Carrying a lower bound's operators from one molecule to another: 4 electrons in 5 orbitals of ethylene beside beryllium dihydride, 3.40 Å apart

Ethylene beside beryllium dihydride, stacked in parallel 3.40 Å apart (atoms 1 to 6 are the first one's). Its heavy atoms lie in the yz plane. Bond lengths in Å: C1–C2 1.32; C1–H4 1.08. We keep 4 electrons in 5 localized RHF/6-31G orbitals, and freeze the other 18. Filled in the mean field: 1 = σ(C1–H4), 2 = π(C1–C2). Empty: 3 = π*(C1–C2), 4 = pz(Be), 5 = σ*(C1–H4).

Let a_p and b_p remove an up and a down electron from orbital p, and E_pq = a_p†a_q + b_p†b_q. Then H = Σ h_pq E_pq + ½ Σ (pq|rs) (E_pq E_rs − δ_qr E_ps) is defined by these rounded integrals, with h_pq = h_qp and (pq|rs) = (qp|rs) = (rs|pq). Any others are set to zero. That can drop small repulsion integrals, apart from their mean field, which we add to h. With that and the rounding, this H is only a model of the active space. Energies are in millihartree.
h11 = −2095, h22 = −1549, h33 = −1306, h44 = −511, h55 = −1186, h14 = −15, h15 = −137, h23 = −203, h24 = −81, h34 = −31, h45 = −6
(11|11) = 691, (11|22) = 369, (11|33) = 398, (11|44) = 156, (11|55) = 645, (22|22) = 443, (22|33) = 461, (22|44) = 175, (22|55) = 367, (33|33) = 502, (33|44) = 169, (33|55) = 397, (44|44) = 367, (44|55) = 154, (55|55) = 650
(12|12) = 18, (13|13) = 25, (15|15) = 159, (23|23) = 138, (24|24) = 8, (25|25) = 12, (34|34) = 4, (35|35) = 18
(11|14) = 10, (11|15) = 3, (11|23) = 112, (11|24) = 26, (11|34) = 17, (22|14) = 2, (22|15) = 74, (22|24) = 32, (33|14) = 3, (33|15) = 88, (33|24) = 37, (44|12) = 7, (44|13) = 8, (44|15) = 9, (44|24) = −21, (44|25) = 2, (44|35) = 4, (55|14) = 9, (55|15) = −11, (55|23) = 109, (55|24) = 26, (55|34) = 17
(12|13) = 21, (12|14) = 2, (12|24) = −2, (12|25) = 13, (12|35) = 16, (12|45) = 2, (13|14) = 3, (13|24) = −2, (13|25) = 15, (13|35) = 19, (13|45) = 3, (14|23) = 2, (14|25) = 2, (14|35) = 2, (15|23) = 37, (15|24) = 10, (15|34) = 7, (15|45) = 3, (23|34) = 21, (25|35) = 14, (25|45) = 2, (35|45) = 3

E₀ is the lowest energy of this finite-basis H for 4 electrons with total spin 0. ⟨H⟩ is linear in the moments γ_pq = ⟨E_pq⟩ and Γ(pq|rs) = ⟨E_pq E_rs⟩ − δ_qr γ_ps, the spin-free one- and two-electron reduced density matrices (RDMs). As H is real, we can take the state to be real, with γ_pq = γ_qp and Γ(pq|rs) = Γ(rs|pq) = Γ(qp|sr). Minimizing ⟨H⟩ over all values of the moments that meet a chosen set of necessary conditions is a semidefinite program, and gives a lower bound (the variational 2-RDM method, or bootstrap).

Our operators are the excitations E_pq, the triplet excitations M_pq = √6 b_p†a_q, the singlet pairs S_pq = b_q a_p + b_p a_q, the triplet pairs T_pq = √6 a_q a_p, the hole pairs S† and T†, and c_p = √2 a_p and c†. The square roots only clear fractions. Averaging a state over all directions of its spin leaves γ and Γ unchanged, so we always do so, for trial states too. Then γ and Γ determine the averages of our operators' products. Normal ordering gives
⟨M_pq†M_rs⟩ = 3δ_pr γ_qs − Γ(qp|rs) − 2Γ(qs|rp)
⟨S_pq†S_rs⟩ = Γ(pr|qs) + Γ(ps|qr)
For holes, add 2δ_pq w_rs + 2δ_rs w_pq − δ_ps w_rq − δ_rq w_ps to each Γ(pq|rs), where w = δ − γ.

The N-representability conditions that we impose are:
- Sum rules, two for the number of electrons and one for the total spin: Σ γ_pp = 4, Σ_r Γ(pq|rr) = 3γ_pq and Σ_r Γ(pr|rq) = 0.
- Box bounds: 0 ≤ γ_pp ≤ 2, 0 ≤ Γ(pp|qq) ≤ 4, and any other γ is within ±1 and Γ within ±2.
- ⟨A†A⟩ ≥ 0 for each single operator A above.
- The square O†O has ⟨O†O⟩ ≥ 0 for every real combination O of the operators in a chosen basis, so that their moment matrix ⟨A†B⟩ is positive semidefinite. It has a block for each type of operator, and the constant 1 counts as type E. Complete blocks give the P (S, T), Q (S†, T†) and G (E, M) conditions.

This H is small enough to diagonalize, so we do that first. To make a trial state, we take the main kets of the exact lowest state, and optimize and round their amplitudes. This trial state, which we don't normalize, gives an upper bound. In its kets, pq creates the singlet pair a_p†b_q† + a_q†b_p†, and pp creates a_p†b_p†.
ψ = 200|11 22⟩ − 41|11 33⟩ − 18|22 55⟩ + 5|12 35⟩ + 4|33 55⟩ − 3|22 33⟩ − |15 24⟩
Its energy is U ≈ −4758.931, and its correlation energy, counted from its first ket, is 45. The orbitals hold 1.98, 1.92, 0.08, 0.00 and 0.02 electrons. By the gap we mean U minus the lower bound, and by a gain or loss a rise or fall of the lower bound. We also solve with complete blocks beforehand, and use that bound and E₀ to judge our progress and decide when to stop.

We start from the 78 operators that come nearest to annihilating ψ, and add 6 by a quick search that, after each solve, takes the candidate with the highest estimated gain per operator. That gives this basis:
Block E: all but the constant, E11, E22, E31, E32, E41 and E42
Block M: all but M31, M32, M41, M51 and M52
Block S: all but S11, S12 and S22
Block S†: all but S44†, S45† and S55†
Block T: all but T12
Block T†: all but T34†, T35† and T45†
Block c: c3, c4, c5
Block c†: c1†, c2†
The bound is then −4797.0.

At each step we look for single operators or small groups that would rule out the current minimizer, and shortlist them, mainly by cheap estimates that use ψ. We try each candidate by solving again, and keep the one that raises the bound most per operator. Those that we show or work through are picked afterwards: the winner, and a sample that favours large gains and violations. Choices are made before rounding, and ties or very near ties are broken arbitrarily. Gains, losses and computed bounds follow from the rounded gaps, so a very small gain or loss shows as zero. Moments, matrix entries, weights and other diagnostics are each rounded from unrounded values, so they can disagree in the last digits, or show as zero when small. Numbers are computed in floating point unless they are called proved. Proved bounds are rounded outwards, and the windows between them come from the printed numbers, as do percentages. By the minimizer we mean the optimal moments, taken near their analytic centre if they aren't unique.

In tables, O combines the new operators, and perhaps some already in the basis, so that its square has a negative average at the minimizer.

Steps 1 to 4, showing only what we keep:
step | gap | add | O | ⟨O†O⟩ | in ψ | gain
1 | 38.1 | E32 | E14 + 0.3 E32 | −0.20 | 0.17 | 15.8
2 | 22.29 | S55† | S11† + 0.2 S55† | −0.13 | 0.049 | 12.16
3 | 10.13 | S22 | S33 + 0.2 S22 | −0.067 | 0.0010 | 3.74
4 | 6.39 | S11 | S55 + 0.1 S11 | −0.034 | 0.0004 | 1.42

With 4 operators added, the gap is 4.97. We stop here, and accept this gap against the 1.929 that complete blocks would leave. We try removing each operator in turn, and drop 30 that add little. We keep these, with a gap of 5.37:
Block E: all but the constant, E11, E22, E25, E31, E41, E42 and E45
Block M: all but M14, M25, M31, M32, M35, M41, M42, M44, M45, M51 and M52
Block S: all but S12 and S45
Block S†: all but S13†, S14†, S24†, S25†, S44† and S45†
Block T: T13, T23, T24, T34

The dual solution is a certificate: it writes ⟨H⟩ as the bound plus nonnegative terms, such as weighted squares. A term's slack is its value in ψ, so the slacks add up to the gap and show where the bound, or ψ, falls short. In a tight certificate, an operator's square can therefore have a large weight only if the operator nearly annihilates ψ. A certificate's split into squares isn't unique, so squares that we quote in different places can come from different splits.

The sum-of-squares certificate for the conditions that we chose, rounded to rational numbers and verified in exact arithmetic, proves E₀ ≥ −4764.30. These are some of its main squares:
weight | operator | slack
281 | E15 + 0.26 E24 − 0.2 E44 + 0.13 E23 + … | 0.4
171 | S11† − 0.22 S15† + 0.1 S55† + 0.06 S22† + … | 0.1
74 | S33 − 0.65 S23 + 0.24 S24 + 0.2 S22 + … | 0.1
57 | S22† − 0.81 S23† + 0.2 S33† + 0.13 S15† + … | 0.1
Since E15 takes an electron from the nearly empty σ*(C1–H4), it nearly annihilates ψ, and its square averages to only 0.018 there.
To see why S11† and S55† go together, note that S11†|22 55⟩ = S55†|11 22⟩. These kets have amplitudes −18 and 200 in ψ, so they cancel in S11† + 0.09 S55†. Its square averages to 0.00087 in ψ, against 0.033 for S11† alone.
Note that S33|11 33⟩ = S22|11 22⟩. These kets have amplitudes −41 and 200 in ψ, so they cancel in S33 + 0.2 S22. Its square averages to 0.0010 in ψ, against 0.16 for S33 alone.

With the trial state, we have proved −4764.30 ≤ E₀ ≤ −4758.93, a window of 5.37, or 12% of ψ's correlation energy. Our earlier diagonalization gave E₀ ≈ −4759.26, so the lower bound is off by 5.04 and the upper by 0.33.

The next molecule: The molecule CH₅BSi (SMILES BC=[SiH2]). Bond lengths in Å: B–C 1.51; C–Si 1.78. We keep 4 electrons in 5 localized RHF/cc-pVDZ orbitals, and freeze the other 26. Filled in the mean field: 1 = σ(B–C), 2 = π(B–C–Si). Empty: 3 = π*(C–Si), 4 = p(B), 5 = σ*(B–C). We choose molecules whose active orbitals, when localized, have the same pattern of σ and π bonds, if any. We number each one's orbitals to match the last as well as we can, by their integrals and mean-field density, and carry each operator over by those numbers. H now has these integrals:
h11 = −2112, h22 = −1451, h33 = −1094, h44 = −1123, h55 = −1041, h15 = 170, h23 = −302, h24 = 50, h34 = 49
(11|11) = 680, (11|22) = 394, (11|33) = 329, (11|44) = 414, (11|55) = 590, (22|22) = 369, (22|33) = 337, (22|44) = 287, (22|55) = 363, (33|33) = 360, (33|44) = 231, (33|55) = 304, (44|44) = 452, (44|55) = 427, (55|55) = 563
(12|12) = 36, (13|13) = 22, (14|14) = 19, (15|15) = 124, (23|23) = 91, (24|24) = 43, (25|25) = 14, (34|34) = 18, (35|35) = 12, (45|45) = 34
(11|15) = −58, (11|23) = 131, (11|34) = −45, (22|15) = −60, (22|23) = 67, (22|24) = −42, (22|34) = −32, (33|15) = −65, (33|23) = 20, (33|24) = −52, (33|34) = −18, (44|15) = 49, (44|23) = 65, (44|24) = 53, (44|34) = −16, (55|15) = −33, (55|23) = 116, (55|24) = 9, (55|34) = −42
(12|13) = 27, (12|14) = 8, (12|25) = −8, (12|35) = −15, (12|45) = 25, (13|14) = 2, (13|25) = −10, (13|35) = −14, (13|45) = 16, (14|25) = 12, (14|35) = 5, (14|45) = 20, (15|23) = −40, (15|24) = 52, (15|34) = 27, (23|24) = −11, (23|34) = −37, (24|34) = 14, (25|35) = 11, (25|45) = 4, (35|45) = −6

As before, we first diagonalize H, solve with complete blocks, and make a trial state:
ψ = 200|11 22⟩ − 37|11 33⟩ − 12|22 55⟩ − 9|11 44⟩ − 5|11 23⟩ − 5|15 24⟩ − 3|11 34⟩ + 3|15 23⟩ − 3|22 44⟩ + 3|33 55⟩ − 2|12 35⟩ + 2|12 45⟩ + 2|15 44⟩ − 2|22 33⟩ + |15 34⟩
Its energy is U ≈ −4607.768, and its correlation energy, counted from its first ket, is 35. The orbitals hold 1.99, 1.92, 0.07, 0.01 and 0.01 electrons.

With the same 58 operators, the bound is −4645.7 and the gap is 37.9. This is what removing some of them would lose, for the last H and for this one:
operator | loss before | loss now
E43 | 1.20 | 2.1
E52 | 8.08 | 47.3
M13 | 0.20 | 4.0
M22 | 0.17 | 0.1
S23 | 3.97 | 6.5
S12† | 10.06 | 0.0
S23† | 2.81 | 0.2

If a square averages to −v at the minimizer, forcing it up to zero should raise the bound by about kv²/2, where k is its stiffness. A new operator often gains more than that, since it allows other squares too. One extra solve gives the stiffness of every square: 1/k = gᵀ(∇²Φ)⁻¹g, where g is the gradient of that average with respect to the independent moments, and Φ = −μ Σ log det is the interior-point solver's barrier, summed over the blocks and scalar inequalities, at the central path's point with μ = gap/200.

Step 1. The gap is 37.9. We try 34 candidates, and show 8.
add | lowest eigenvector of the enlarged matrix | eigenvalue −v | eigenvector's square in ψ | k | kv²/2 | gain
E42 | 0.9 E15 + 0.3 E42 + 0.2 E44 + 0.1 E24 + … | −0.22 | 0.12 | 460 | 11 | 27.4
M25 | 0.8 M25 + 0.6 M12 − 0.2 M13 + 0.2 M21 + … | −0.026 | 0.019 | 170 | 0.1 | 0.1
M42 | 0.9 M15 + 0.3 M24 + 0.2 M22 − 0.2 M42 + … | −0.23 | 0.21 | 190 | 5.0 | 7.3
M45 | 0.8 M12 + 0.6 M45 − 0.2 M13 + 0.1 M54 + … | −0.018 | 0.023 | 130 | <0.1 | 0.1
S12 | S35 + 0.2 S25 − 0.1 S12 − 0.08 S14 + … | −0.030 | 0.018 | 2000 | 0.9 | 2.4
S12, S45 | 0.9 S45 + 0.4 S12 − 0.2 S35 + 0.2 S14 + … | −0.37 | 0.21 | 160 | 11 | 22.4
S45† | 0.9 S12† + 0.4 S45† − 0.09 S35† | −0.32 | 0.21 | 170 | 8.7 | 13.4
T15 | 0.7 T15 + 0.7 T24 − 0.05 T34 + 0.05 T23 | −0.19 | 0.001 | 66 | 1.2 | 1.2
We keep E42, which moves an electron from π(B–C–Si) to p(B). Note that E15|15 24⟩ = 2 E42|11 22⟩ and E15|12 45⟩ = −E42|11 22⟩. In ψ, |15 24⟩, |12 45⟩ and |11 22⟩ have amplitudes −5, 2 and 200, so they cancel in E15 + 0.06 E42. Its square averages to 0.011 in ψ, against 0.018 for E15 alone. The new certificate has E42 in the square of E15 + 0.22 E24 + 0.22 E44 + 0.09 E42 + …, with weight 424, and its cross terms with E42 supply 80 of the coefficient 104 of Γ(15|24) in ⟨H⟩.

Step 2. The gap is 10.48. We try 31 candidates, and show 9.
Terms with most slack, taking at most one from each block: the square of E14 − 0.45 E13 − 0.16 E54 + 0.13 E52 + … with weight 95 has 3.9; the square of S44 + 0.64 S55 + 0.61 S33 + 0.23 S23 + … with weight 41 has 1.0.
(a) The minimizer has Γ(14|25) = −0.17 (0.03 in ψ; coefficient 24 in ⟨H⟩, counting every term with this moment), Γ(11|22) = 3.81, Γ(12|21) = −1.89, Γ(15|24) = −0.17, Γ(44|55) = 0.002 and Γ(45|54) = −0.002. For O = S45 + 0.2 S12,
⟨O†O⟩ = [Γ(44|55) + Γ(45|54)] + 0.04[Γ(11|22) + Γ(12|21)] + 0.4[Γ(14|25) + Γ(15|24)] = 0.000 + 0.077 − 0.136 = −0.059, against 0.046 in ψ.
Adding S12 and S45 would give the enlarged matrix the lowest eigenvalue −0.080, whose eigenvector's square has stiffness 870, which suggests a gain of 2.8. They gain 6.01, and separately they gain 1.54 and 0.51.
(b) The minimizer has Γ(13|25) = 0.14 (−0.01 in ψ; coefficient −20 in ⟨H⟩). For A = M15, B = M23 and C = M32,
⟨A†A⟩ = 3γ55 − 2Γ(11|55) − Γ(15|51) = 0.01
⟨A†B⟩ = −2Γ(12|35) − Γ(15|32) = −0.011, ⟨B†B⟩ = 3γ33 − 2Γ(22|33) − Γ(23|32) = 0.21
⟨A†C⟩ = −2Γ(13|25) − Γ(15|23) = −0.36, ⟨B†C⟩ = −3Γ(23|23) = 1.08, ⟨C†C⟩ = 3γ22 − 2Γ(22|33) − Γ(23|32) = 5.74
So O = A − 0.9B + 0.2C has ⟨O†O⟩ = −0.10, against 0.032 in ψ.
Adding M32 would give eigenvalue −0.062 and stiffness 340, so we expect 0.65. It gains 0.95.
(c) The minimizer has Γ(14|25) = −0.17 (0.03 in ψ; coefficient 24 in ⟨H⟩). For A = S12† and B = S45†,
⟨A†A⟩ = 2 − γ11 − γ22 + Γ(11|22) + Γ(12|21) = 0.025
⟨A†B⟩ = Γ(14|25) + Γ(15|24) = −0.33, ⟨B†B⟩ = 2 − γ44 − γ55 + Γ(44|55) + Γ(45|54) = 1.96
So O = A + 0.2B has ⟨O†O⟩ = −0.029, against 0.052 in ψ.
Adding S45† would give eigenvalue −0.055 and stiffness 1300, so we expect 2.0. It gains 2.81.
Gains from other candidates: the constant → 0.64; E25, E31 and E41 → 1.84; E41 → 0.62; M32 and M51 → 3.38; M51 → 1.64; S44† → 1.40.
We keep S12 and S45. Note that S45|15 24⟩ = S12|11 22⟩ and S45|12 45⟩ = −2 S12|11 22⟩. In ψ, |15 24⟩, |12 45⟩ and |11 22⟩ have amplitudes −5, 2 and 200, so they cancel in S45 + 0.045 S12. Its square averages to 0.00023 in ψ, against 0.0041 for S45 alone. The new certificate has S12 in the square of S45 − 0.76 S35 − 0.31 S25 + 0.11 S12 + …, with weight 115, and its cross terms with S12 supply −19 of the coefficient −20 of Γ(13|25) in ⟨H⟩.

With 3 operators added, the gap is 4.47. We stop here, and accept this gap against the 1.441 that complete blocks would leave. We try removing each operator in turn, and drop 10 that add little. We keep these, with a gap of 4.63:
Complete blocks: S
Block E: all but the constant, E11, E22, E25, E31, E41 and E45
Block M: M11, M12, M13, M21, M22, M23, M24, M33, M53, M54, M55
Block S†: S11†, S15†, S22†, S23†, S33†, S55†

The sum-of-squares certificate for the conditions that we chose, rounded to rational numbers and verified in exact arithmetic, proves E₀ ≥ −4612.40. These are some of its main squares:
weight | operator | slack
391 | E15 + 0.23 E24 + 0.2 E44 − 0.12 E23 + … | 0.30
158 | S55 + 0.07 S11 + 0.05 S44 + 0.03 S23 + … | 0.16
98 | S33 + 0.19 S22 − 0.11 S23 − 0.09 S24 + … | 0.16
53 | E24 + 0.71 E34 − 0.44 E23 − 0.24 E43 + … | 0.21
Since E15 takes an electron from the nearly empty σ*(B–C), it nearly annihilates ψ, and its square averages to only 0.018 there.

With the trial state, we have proved −4612.40 ≤ E₀ ≤ −4607.76, a window of 4.64, or 13% of ψ's correlation energy. Our earlier diagonalization gave E₀ ≈ −4608.05, so the lower bound is off by 4.35 and the upper by 0.29.

Here is a summary, with the gap that each H has if we give it the final basis, or complete blocks:
molecule | gap at first | added | dropped | kept | gap then | with the final basis | with complete blocks
1 | 38.1 | 4 | 30 | 58 | 5.37 | 5.04 | 1.929
2 | 37.9 | 3 | 10 | 51 | 4.63 | 4.63 | 1.441